Order of two Bloch levels at Γ in a body-centred orthorhombic lattice with space group I222

A particle in the infinite continuum has H = −∇² + V, with

V = −C₁ − 0.8 C₂ + C₃
C₁ = cos x cos y
C₂ = cos x cos z
C₃ = sin 2x sin y sin z

The coordinates are the phases bᵢ·r of the conventional cell's reciprocal basis, so ∇² = ∂x² + 1.5∂y² + 2∂z², with energies in units of ħ²b₁²/2m. Reciprocal vectors G = (h, j, l) have integer entries with h + j + l even, and |G|² = h² + 1.5j² + 2l².

At Bloch vector k = (0, 0, 0), sector A is odd under (x, y, z) → (−x, −y, z) and (−x, y, −z). Sector B is even under (−x, y, −z), and odd under (−x, −y, z). Bound their lowest levels, E_A and E_B, and Δ = E_B − E_A.

Bounds are rounded outwards (lower ones down, upper ones up). Percentages, and bounds on Δ for this V, come from the printed numbers.

Term by term V ≥ −(1×1 + 0.8×1 + 1×1) = −2.8, and subdividing the cell proves V ≥ v = −1.81.

Sector A has symmetrized waves of kinetic energy 2.5, 3, 3.5, …, of which eleven are needed.

function | kinetic energy t | mean square
f₁ = sin x cos y | 2.5 | 1/4
f₂ = sin x cos z | 3 | 1/4
f₃ = sin y sin z | 3.5 | 1/4
f₄ = sin 2x | 4 | 1/2
f₅ = sin 2x cos y cos z | 7.5 | 1/8
f₆ = cos x sin 2y sin z | 9 | 1/8
f₇ = sin 2x cos 2y | 10 | 1/4
f₈ = sin 3x cos y | 10.5 | 1/4
f₉ = sin 3x cos z | 11 | 1/4
f₁₀ = cos 3x sin 2y sin z | 17 | 1/8
f₁₁ = cos 4x sin y sin z | 19.5 | 1/8

C₁f₁ = (1/4) f₄ + (1/4) f₇
C₂f₁ = (1/2) f₅
C₃f₁ = (1/4) f₆ − (1/4) f₁₀
Vf₁ = −0.25 f₄ − 0.4 f₅ + 0.25 f₆ − 0.25 f₇ − 0.25 f₁₀
C₁f₄ = (1/2) f₁ + (1/2) f₈
C₂f₄ = (1/2) f₂ + (1/2) f₉
C₃f₄ = (1/2) f₃ − (1/2) f₁₁
Vf₄ = −0.5 f₁ − 0.4 f₂ + 0.5 f₃ − 0.5 f₈ − 0.4 f₉ − 0.5 f₁₁

So f₁ has energy θ = 2.5, and squared couplings (after normalization) w₄ = 0.25²×2 = 0.125, w₅ = 0.4²/2 = 0.08, w₆ = 0.25²/2 = 0.03125, w₇ = 0.25² = 0.0625 and w₁₀ = 0.25²/2 = 0.03125. Orthogonal to f₁ and f₄, H ≥ t + v ≥ 3 − 1.81 = 1.19. So E = 1.15 is a lower bound if the Schur complement of H − E on f₁ and f₄ is nonnegative. Each other function lowers that by at most the product of its couplings over t + v − E, which leaves 1/4 × [[a, b], [b, c]], with
a = 1.35 − 0.08/4.54 − 0.03125/6.04 − 0.0625/7.04 − 0.03125/14.04 ≥ 1.316
c = 5.7 − 0.16/0.04 − 0.25/0.54 − 0.25/7.54 − 0.16/8.04 − 0.125/16.54 ≥ 1.176
b = −0.5
As a > 0 and ac ≥ b², E_A ≥ 1.15. From above, f₁ + u f₄ has energy (2.5 − u + 8 u²)/(1 + 2 u²), and u = 0.16 gives E_A ≤ 2.43.

Sector B starts at t = 2.5, 3, 3.5, …, of which 13 are needed.

function | t | mean square
g₁ = cos x sin y | 2.5 | 1/4
g₂ = sin x sin z | 3 | 1/4
g₃ = sin y cos z | 3.5 | 1/4
g₄ = sin 2y | 6 | 1/2
g₅ = cos 2x sin y cos z | 7.5 | 1/8
g₆ = sin x cos 2y sin z | 9 | 1/8
g₇ = cos x sin 2y cos z | 9 | 1/8
g₈ = cos 2x sin 2y | 10 | 1/4
g₉ = cos x sin y cos 2z | 10.5 | 1/8
g₁₀ = sin 3x sin z | 11 | 1/4
g₁₁ = sin 2x sin 2z | 12 | 1/4
g₁₂ = sin 3x cos 2y sin z | 17 | 1/8
g₁₃ = sin 2x cos 2y sin 2z | 18 | 1/8

C₁g₁ = (1/4) g₄ + (1/4) g₈
C₂g₁ = (1/2) g₃ + (1/2) g₅
C₃g₁ = (1/4) g₂ − (1/4) g₆ + (1/4) g₁₀ − (1/4) g₁₂
Vg₁ = 0.25 g₂ − 0.4 g₃ − 0.25 g₄ − 0.4 g₅ − 0.25 g₆ − 0.25 g₈ + 0.25 g₁₀ − 0.25 g₁₂
C₁g₃ = (1/2) g₇
C₂g₃ = (1/2) g₁ + (1/2) g₉
C₃g₃ = (1/4) g₁₁ − (1/4) g₁₃
Vg₃ = −0.4 g₁ − 0.5 g₇ − 0.4 g₉ + 0.25 g₁₁ − 0.25 g₁₃

Here θ = 2.5, and w₂ = 0.25² = 0.0625, w₃ = 0.4² = 0.16, w₄ = 0.25²×2 = 0.125, w₅ = 0.4²/2 = 0.08, w₆ = 0.25²/2 = 0.03125, w₈ = 0.25² = 0.0625, w₁₀ = 0.25² = 0.0625 and w₁₂ = 0.25²/2 = 0.03125. Keeping g₁ and g₃, with E = 1.13 below 3 − 1.81:
a = 1.37 − 0.0625/0.06 − 0.125/3.06 − 0.08/4.56 − 0.03125/6.06 − 0.0625/7.06 − 0.0625/8.06 − 0.03125/14.06 ≥ 0.245
c = 2.37 − 0.125/6.06 − 0.08/7.56 − 0.0625/9.06 − 0.03125/15.06 ≥ 2.329
b = −0.4
As a > 0 and ac ≥ b², E_B ≥ 1.13. From above, g₁ + u g₃ has energy (2.5 − 0.8 u + 3.5 u²)/(1 + u²), and u = 0.35 gives E_B ≤ 2.36.

So far −1.3 ≤ Δ ≤ 1.21, which leaves the order open. Now let P project on a sector's n functions of least kinetic energy, listed above or not. Ritz's upper bound ignores the rest. Schur's lower bound keeps the couplings to them, but lowers V to −1.81 among them. Aronszajn's lowers W = V + 1.81 ≥ 0 to WP(PWP)⁻¹PW, and also bounds the second level, which Temple's inequality needs.

sector | n | Ritz (upper) | Schur | Aronszajn | Temple | (upper − best lower)/splitting | time
A | 1 | 2.50 | 1.18 | 1.18 | no bound | 849% | 4 ms
A | 3 | 2.50 | 1.83 | 1.96 | 0.32 | 347% | 3 ms
A | 8 | 2.382 | 2.366 | 2.367 | 2.177 | 9.6% | 4 ms
A | 18 | 2.3718 | 2.3692 | 2.3692 | 2.3088 | 1.7% | 5 ms
A | 40 | 2.3695529 | 2.3695443 | 2.3695443 | 2.3691235 | 0.0055% | 7 ms
A | 88 | 2.36954488 | 2.36954480 | 2.36954480 | 2.36953942 | 5.1×10⁻⁵% | 17 ms
B | 1 | 2.50 | 1.12 | 1.17 | no bound | 856% | 4 ms
B | 3 | 2.282 | 2.179 | 2.186 | 1.756 | 62% | 4 ms
B | 8 | 2.233 | 2.209 | 2.210 | 2.020 | 15% | 4 ms
B | 19 | 2.21468 | 2.21401 | 2.21402 | 2.20258 | 0.42% | 5 ms
B | 44 | 2.2140925 | 2.2140838 | 2.2140839 | 2.2137988 | 0.0055% | 8 ms
B | 97 | 2.21408437 | 2.21408435 | 2.21408435 | 2.21408363 | 1.3×10⁻⁵% | 20 ms

Hence −0.15546053 ≤ Δ ≤ −0.15546043, and B is lower. Among all the levels at this k (uncertified), E_A is band 5 and E_B is band 2.

First-order perturbation theory gives Δ = 0, missing the splitting. Second order gives 2.5 − 0.125/1.5 − 0.08/5 − 0.03125/6.5 − 0.0625/7.5 − 0.03125/14.5 ≈ 2.3854 for A, which is provably too high, by about 10% of |Δ|. For B it gives 2.5 − 0.0625/0.5 − 0.16/1 − 0.125/3.5 − 0.08/5 − 0.03125/6.5 − 0.0625/7.5 − 0.0625/8.5 − 0.03125/14.5 ≈ 2.1406, which is provably too low, by about 47% of |Δ|.

By Hellmann–Feynman, ⟨C⟩ is a level's slope in that term's amplitude. Every term has mean 0 in f₁ and g₁. The means in the converged states are uncertified, and the last column is proved.

term | mean in state A | in state B | Δ without the term
C₁ | 0.20 | 0.08 | [−0.223, −0.222]
C₂ | 0.07 | 0.30 | [−0.0579, −0.0578]
C₃ | −0.03 | −0.16 | [−0.0813, −0.0812]